Cluster expansion of a lattice gas on the strained kagome lattice: how to share the energy among clusters

The infinite strained kagome lattice has sites (1,−1), (1,1) of type A and (2,0) of type B, repeated with periods (4,0) and (2,2), with metric R² = x² + 4y². Each site has an occupation n = 0 or 1, and H = Σ V nᵢnⱼ + Σ W nᵢnⱼnₖ − Σ μ nᵢ, counting each pair once, with couplings labelled by symmetry class. W acts on every image of the triangle (−1,1), (1,1), (0,2) (2/3 per site).

class | R² | example | pairs per site
1 | 4 | (−1,1) to (1,1), A–A | 2/3
2 | 5 | (1,1) to (2,0), A–B | 4/3
3 | 13 | (1,1) to (−2,0), A–B | 4/3

Bound the ground-state energy per site, E₀, for (V₁, V₂, V₃, W, μ) = (4, 1, 1, 2, 9), (6, −2, 5, −3, 5) and (4, 1, 2, −2, 9).

With spatial averages θ = ⟨n⟩, P = ⟨nᵢnⱼ⟩ and T = ⟨nᵢnⱼnₖ⟩, the energy per site is E = (2/3)V₁P₁ + (4/3)V₂P₂ + (4/3)V₃P₃ + (2/3)WT − (2/3)μθ_A − (1/3)μθ_B. If a cluster's energy ε averages to E over its symmetry images, then E₀ ≥ min ε. Equal shares divide each coefficient by the number of such terms in the cluster. Optimized shares, from a linear program, move weight between terms that are congruent under the lattice's symmetries. Consistent marginals also allow differences of congruent products that are not in H, which average to zero too. Every bound is checked exactly on all states. The clusters need not be nested, and a site's letter also stands for its value.

sites | cluster | terms in θ_A, θ_B, P₁, P₂, P₃, T | states up to symmetry
5 | a (2,0), b (−1,1), c (1,1), d (3,1), e (0,2) | 3, 2, 2, 4, 2, 2 | 20
7 | a (−2,0), b (2,0), c (−3,1), d (−1,1), e (1,1), f (3,1), g (0,2) | 4, 3, 3, 6, 4, 3 | 72
10 | a (−3,−1), b (−1,−1), c (1,−1), d (3,−1), e (−2,0), f (2,0), g (−3,1), k (−1,1), l (1,1), m (3,1) | 8, 2, 6, 8, 4, 4 | 288
12 | a (0,−2), b (−3,−1), c (−1,−1), d (1,−1), e (3,−1), f (−2,0), g (2,0), k (−3,1), l (−1,1), m (1,1), o (3,1), p (0,2) | 8, 4, 6, 12, 8, 6 | 1104

The 5-site cluster can be checked by hand. The table below lists its states up to symmetry, with their sums of the terms in θ_A, θ_B, P₁, P₂, P₃, T, and their energies.
For (4, 1, 1, 2, 9), equal shares for (θ_A, θ_B, P₁, P₂, P₃, T) are (−2, −3/2, 4/3, 1/3, 2/3, 2/3), which gives ε₁ ≥ −5. Adding −(1/6)(ac + ce) + (1/6)(ad + be), which averages to 0, gives ε₁′ ≥ −14/3.
For (6, −2, 5, −3, 5), equal shares are (−10/9, −5/6, 2, −2/3, 10/3, −1), which gives ε₂ ≥ −37/9. Adding −(5/18)(b + d) + (5/9)c + (2/9)(ac + ce) − (2/9)(ad + be), which averages to 0, gives ε₂′ ≥ −28/9.
For (4, 1, 2, −2, 9), equal shares are (−2, −3/2, 4/3, 1/3, 4/3, −2/3), which gives ε₃ ≥ −13/3. Adding −(1/18)(b + d) + (1/9)c + (1/18)(ac + ce) − (1/18)(ad + be), which averages to 0, gives ε₃′ ≥ −37/9.

abcde | sums of its terms | 6ε₁ | 6ε₁′ | 18ε₂ | 18ε₂′ | 6ε₃ | 18ε₃′
00000 | 0, 0, 0, 0, 0, 0 | 0 | 0 | 0 | 0 | 0 | 0
00001 | 0, 1, 0, 0, 0, 0 | −9 | −9 | −15 | −15 | −9 | −27
00010 | 1, 0, 0, 0, 0, 0 | −12 | −12 | −20 | −25 | −12 | −37
00011 | 1, 1, 0, 0, 1, 0 | −17 | −17 | 25 | 20 | −13 | −40
00100 | 1, 0, 0, 0, 0, 0 | −12 | −12 | −20 | −10 | −12 | −34
00101 | 1, 1, 0, 1, 0, 0 | −19 | −20 | −47 | −33 | −19 | −54
00110 | 2, 0, 1, 0, 0, 0 | −16 | −16 | −4 | 1 | −16 | −47
00111 | 2, 1, 1, 1, 1, 0 | −19 | −20 | 29 | 38 | −15 | −43
01001 | 1, 1, 0, 1, 0, 0 | −19 | −18 | −47 | −56 | −19 | −59
01010 | 2, 0, 0, 0, 0, 0 | −24 | −24 | −40 | −50 | −24 | −74
01011 | 2, 1, 0, 1, 1, 0 | −27 | −26 | −7 | −21 | −23 | −72
01101 | 2, 1, 1, 2, 0, 1 | −17 | −17 | −61 | −56 | −25 | −74
01110 | 3, 0, 2, 0, 0, 0 | −20 | −20 | 12 | 12 | −20 | −60
01111 | 3, 1, 2, 2, 1, 1 | −17 | −17 | 15 | 15 | −21 | −63
10001 | 0, 2, 0, 0, 0, 0 | −18 | −18 | −30 | −30 | −18 | −54
10011 | 1, 2, 0, 1, 1, 0 | −24 | −23 | −2 | −11 | −20 | −62
10101 | 1, 2, 0, 2, 0, 0 | −26 | −28 | −74 | −56 | −26 | −74
10111 | 2, 2, 1, 3, 1, 1 | −20 | −21 | −28 | −19 | −24 | −70
11011 | 2, 2, 0, 2, 2, 0 | −30 | −28 | 26 | 8 | −22 | −70
11111 | 3, 2, 2, 4, 2, 2 | −14 | −14 | 18 | 18 | −22 | −66

For (4, 1, 1, 2, 9), take vacancies only where x + y ≡ 0 mod 4 (3-site cell). Its moments (θ_A, θ_B, P₁, P₂, P₃, T) are (1/2, 1, 0, 1/2, 1/2, 0), so E₀ ≤ −14/3. The table gives a lowest state of each cluster under equal shares, and its lower bounds. Gaps, in brackets, are relative to the ordering energy (a uniformly random configuration’s energy minus this one’s), −3 + 14/3 = 5/3. Consistent marginals gain nothing over optimized shares on these clusters.

sites | lowest state | equal | optimized
5 | 11011 | −5 (20%) | −14/3
7 | 1110011 | −44/9 (13%) | −14/3
10 | 1001111001 | −16/3 (40%) | −14/3
12 | 110011110011 | −44/9 (13%) | −14/3

So E₀ = −14/3. On 5 sites equal shares pick 11011, which, averaged over the cluster's symmetries, gives ⟨ad⟩ = 1 but ⟨ac⟩ = 0, although these are congruent.

For (6, −2, 5, −3, 5), take particles only where x ≡ 0, 1, 2 mod 6 (9-site cell). Its moments are (1/3, 2/3, 0, 1/3, 0, 0), so E₀ ≤ −28/9. Gaps, in brackets, are relative to the ordering energy, −3/4 + 28/9 = 85/36. Consistent marginals gain nothing over optimized shares on these clusters.

sites | lowest state | equal | optimized
5 | 10101 | −37/9 (42%) | −28/9
7 | 1110010 | −11/3 (24%) | −28/9
10 | 1001111001 | −14/3 (66%) | −28/9
12 | 010011110010 | −61/18 (12%) | −28/9

So E₀ = −28/9. On 5 sites equal shares pick 10101, which gives ⟨c⟩ = 1 but ⟨b⟩ = 0.

For (4, 1, 2, −2, 9), take vacancies only where x ≡ 0, 1, 2 mod 6 (9-site cell). Its moments are (2/3, 1/3, 1/3, 1/3, 0, 1/3), so E₀ ≤ −37/9. Gaps, in brackets, are relative to the ordering energy, −3 + 37/9 = 10/9. Consistent marginals gain nothing over optimized shares on these clusters.

sites | lowest state | equal | optimized
5 | 10101 | −13/3 (20%) | −37/9
7 | 1110110 | −85/18 (55%) | −37/9
10 | 1001111001 | −16/3 (110%) | −37/9
12 | 010110110110 | −157/36 (23%) | −37/9

So E₀ = −37/9.

The linear programs for the two largest clusters took 0.1 s on 10 sites and 0.4 s on 12 sites.